Moment hierarchy for the mixed-spin (2, 1/2) Heisenberg model on the two-sublattice honeycomb lattice

Spins 2 (A sites) and 1/2 (B sites) sit on the infinite honeycomb lattice. Its 2D cell has two sites (A, B), and B(−1,0) is B shifted by (−1,0) cells. Each cell's three bonds are equivalent, with J = 1: A–B, A–B(−1,0), A–B(0,−1).
H = Σ J Sᵢ·Sⱼ counts each bond once, with ħ = 1. Bound the ground-state energy per site, e.

Bounds and proved ranges are rounded outwards (lower ends down, upper ends up). Gaps and percentages come from the printed numbers.

Let c be the mean of ⟨S·S⟩ over the bonds. Then e = 1.5 c. Squares give a first bound. Their four-spin terms cancel by S×S = iS, and an unbonded pair is given its extreme S·S.
Let S be B's spin, and L the sum over A, A(1,0), A(0,1). For U = −7S − 0.5 L + iS×L and V = 3.5 + S·L,
  0 ≤ U†·U + V² = 49 + 26S·L + L².
On average S·L = 3c and L² ≤ 42, so 78c ≥ −91.
Multiplying by 1/52 gives e ≥ −1.7500.

Any state bounds e from above. These repeat a unit along the given cell vectors, perhaps with commuting or disjoint gates on top, so that interval arithmetic can evaluate them on the infinite lattice.
optimized unit | repeated by | e ≤
two unentangled spins | (1,0) (0,1) | −1.5 + 10⁻⁶
two spins with 3 commuting gates exp(−iθSᶻSᶻ), one a bond, in local axes | (1,0) (0,1) | −1.7131
one 8-site cluster | (2,−2) (1,1) | −1.6507
two 8-site clusters joined by one 3-site and four 2-site gates | (2,−2) (1,3) | −1.7067

The matrix ⟨P†Q⟩ over any list of operators is positive semidefinite in every state. A ground state averaged over symmetries keeps its energy, so entries can be equated under translations and 6 point operations, and many vanish or coincide by spin symmetries and time reversal. Optimizing over the remaining entries, or moments, is a semidefinite program, whose dual certificate is verified in interval arithmetic. Lists are centred on A and B, with 1 included, and reach is the sum of an operator's sites' distances from the centre, in bonds. For example, with A, B, B(−1,0) as sites 0 to 2, the matrix's real part, summed over components, includes
P \ Q | S₀ | S₁ | S₂ | iS₀×S₁ | iS₀×S₂
S₀ | 6 | c | c | −c | −c
S₁ | c | 3/4 | ⟨S₁·S₂⟩ | c | 0
S₂ | c | ⟨S₁·S₂⟩ | 3/4 | 0 | c
iS₀×S₁ | −c | c | 0 | 3 − (1/2)c | 6⟨S₁·S₂⟩ − Re⟨(S₀·S₁)(S₀·S₂)⟩
iS₀×S₂ | −c | 0 | c | 6⟨S₁·S₂⟩ − Re⟨(S₀·S₁)(S₀·S₂)⟩ | 3 − (1/2)c

rung | operators added (how many at each centre) | moments | e ≥ | relative gap to −1.7131 | seconds
1 | Sᵢ to reach 1 (4+4) | 3 | −3.1820 | 86% | <0.1
2 | Sᵢ to reach 8 (109+109) | 84 | −3.1820 | 86% | 0.1
3 | Sᵢ·Sⱼ on bonds to reach 13 (111+111) | 196 | −1.9664 | 15% | 0.4
4 | Sᵢ×Sⱼ on bonds to reach 11 (81+81) | 358 | −1.8184 | 6.1% | 0.9
5 | rank-2 SᵢSⱼ on bonds to reach 11 (81+81) | 358 | −1.8184 | 6.1% | 1
6 | products of spins two steps apart to reach 4 (81+81) | 924 | −1.7334 | 1.2% | 3
7 | three-spin products to reach 5 (48+48) | 1399 | −1.7294 | 0.95% | 4
8 | Sᵢ·Sⱼ on bonds to reach 15 (144+144); Sᵢ×Sⱼ on bonds to reach 13 (111+111); rank-2 SᵢSⱼ on bonds to reach 15 (144+144); products of spins two steps apart to reach 10 (405+405); three-spin products to reach 10 (216+216) | 4240 | −1.7291 | 0.93% | 64
Rank 2 is the symmetric traceless part of the tensor product, and pairs two steps apart get all three products. Three-spin products live on connected triples, as Sᵢ(Sⱼ·Sₖ) and Sᵢ·(Sⱼ×Sₖ). The levels of a three-arm star require 3c ≥ −3.5, but rungs 1, 2, 3, 4 and 5 have −6.364, −6.364, −3.933, −3.637 and −3.637. Rung 6 has −3.467.

Starting from rung 7's −1.7294, each group of operators is either dropped or extended by one shell, and the extensions' gains were used to choose rung 8:
operators | e ≥ if dropped | next reach (how many) | moments | e ≥ if extended
Sᵢ | −1.7349 | not run | – | –
Sᵢ·Sⱼ on bonds | −1.7297 | 15 (144+144) | 1477 | −1.7294
Sᵢ×Sⱼ on bonds | −1.7446 | 13 (111+111) | 1535 | −1.7294
rank-2 SᵢSⱼ on bonds | −1.7294 | 13 (111+111) | 1535 | −1.7294
products of spins two steps apart | −1.7324 | 6 (162+162) | 1678 | −1.7291
three-spin products | −1.7334 | 6 (96+96) | 1820 | −1.7292
Dropping Sᵢ×Sⱼ on bonds costs most, 0.0152 or 93% of that rung's gap. Adding Sᵢ·Sⱼ on bonds gained 1.2156 at first, but only 0.0003 of that is lost by dropping them now.

Rung 8 raises the −1.7500 worked out above to −1.7291, with a separate certificate that isn't printed. So −1.7291 ≤ e ≤ −1.7131, which is 0.2131 to 0.2291 below the unentangled state's −1.5. Quantum Monte Carlo on 968 sites at temperature 1/20 gives an uncertified −1.7266 ± 0.0003, 16% of the way from the lower bound to the upper. Minimizing and maximizing a mean under rung 7 and e ≤ −1.7131 bounds it too.
symmetry-averaged mean | rung 8, uncertified | proved range
S·S on A–A(1,0) (2 steps) | 3.852 | 3.695 to 3.932
S·S on A–B(1,−1) (3 steps) | −0.863 | −0.973 to −0.734
S·S on A–B(1,0) (3 steps) | −0.852 | −0.952 to −0.724
S·S on A–A(1,1) (4 steps) | 3.782 | 3.295 to 3.928
S·S on A–A(2,0) (4 steps) | 3.773 | 3.121 to 3.945